Exactly solvable pieces for the spin-1/2 Heisenberg model on the bond-decorated dice lattice, J = (1, 1/4)

Spins 1/2 sit on the infinite dice lattice with an extra site on every bond. Its 2D cell has nine sites (A, B1, B2, C1 to C6), and C1(1,0) is C1 shifted by (1,0) cells. Each cell's twelve bonds form two symmetry classes:
class 1, J₁ = 1: B1–C1, B1–C2, B1–C3, B2–C4, B2–C5, B2–C6 (making three-arm stars)
class 2, J₂ = 1/4: A–C1(1,0), A–C2, A–C3(0,1), A–C4, A–C5(1,−1), A–C6(1,0) (making six-arm stars)
H = Σ J Sᵢ·Sⱼ counts each bond once, with ħ = 1. Bound the ground-state energy per site, e.

Decimal bounds are rounded outwards (lower ones down, upper ones up). Gaps and percentages come from the printed numbers.

Let cₖ be the mean of ⟨S·S⟩ over class k. The classes have 2/3 and 2/3 bonds per site, so e = (2/3)c₁ + (1/6)c₂. An operator inequality on a small piece, averaged over its symmetry copies, constrains c₁ and c₂ in any state. Minimizing e under such constraints gives a lower bound. A piece's sites are numbered as listed, and a sum of spins shares its letter with its quantum number.

Single bonds allow −3/4 ≤ c₁, c₂ ≤ 1/4, so e ≥ −5/8, with the optimum c = (−3/4, −3/4).

Stars.
(a) On the three-arm star {B1, C1, C2, C3}, K = S₂+S₃+S₄ and T = S₁+K give S₁·K = (1/2)T(T+1) − (1/2)K(K+1) − 3/8, with minimum −5/4 at (K, T) = (3/2, 1) (next −3/4 at (1/2, 0), then 1/4 at (1/2, 1)). Its three bonds of class 1 give 3c₁ ≥ −5/4, which the last optimum's −9/4 violates.
(b) On the six-arm star {A, C2, C4, C1(1,0), C3(0,1), C6(1,0), C5(1,−1)}, K = S₂+…+S₇ and T = S₁+K give S₁·K = (1/2)T(T+1) − (1/2)K(K+1) − 3/8, with minimum −2 at (K, T) = (3, 5/2) (next −3/2 at (2, 3/2), then −1 at (1, 1/2)). Its six bonds of class 2 give 6c₂ ≥ −2, which the last optimum's −9/2 violates.
By (a) and (b), e = (2/9)(3c₁) + (1/36)(6c₂) ≥ −5/18 − 1/18 = −1/3, now at c = (−5/12, −1/3).

Trial states give upper bounds.
Put C1, C2, C3, C4, C5 and C6 down and A, B1 and B2 up in every cell. Then 6 of 6 and 6 of 6 bonds are antiparallel, so c = (−1/4, −1/4) and e ≤ −5/24 < −0.2083.
On each antiparallel bond of class 1, with i up and j down, now apply exp(−2iθ SˣᵢSʸⱼ), and write s = sin θ, u = cos θ. These gates commute, and a partner of spin S shortens a site's mean spin by u^(2S). Summing 2S over a site's partners gives m = 0 (A), 3 (B1, B2) and 1 (C1, C2, C3, C4, C5, C6). With g = uᵐ⁻¹, a gated bond's ⟨S·S⟩ is multiplied by gᵢgⱼ + s(gᵢ + gⱼ), and any other's by u^(2S) for each partner that its ends don't share:
  c₁ = −(1/4)u² − (1/4)s − (1/4)su²
  c₂ = −(1/4)u
At s = 0.52, c ≈ (−0.4072, −0.2135) and e ≤ −0.3070.
Or isolate the three-arm stars {B1, C1, C2, C3} and {B2, C4, C5, C6}, repeated in every cell, and leave the other spin unpolarized. Rotation-averaged ground states make all other bonds vanish. On {B1, C1, C2, C3}, the levels are those of (a). So e ≤ (−2 × 5/4)/9 = −5/18 < −0.2777.

Each row keeps the pieces above it, except in the last column. Gaps run from the exact fractions above to the −0.3070 of the gated state, relative to its magnitude.
pieces added | inequalities kept for these pieces (the strongest for each left side) | e ≥ | gap | e ≥ from these and single bonds
single bonds | 4 | −0.6250 | 104% | −0.6250
stars | 3 | −0.3334 | 8.6% | −0.3334
Of the inequalities kept in all rows together, one isn't printed above, as no bound in the table needs it.

So −0.3334 ≤ e ≤ −0.3070. The gated state leaves slack 0.0284 in (a) and 0.7190 in (b). Multiplied by 2/9 and 1/36, that is 24% and 76% of the gap of 0.0264. With e ≤ −0.3070, the inequalities above force −0.417 ≤ c₁ ≤ −0.377; −0.334 ≤ c₂ ≤ −0.175. Separable pairs have c₁ ≥ −1/4, so there are entangled bonds in class 1.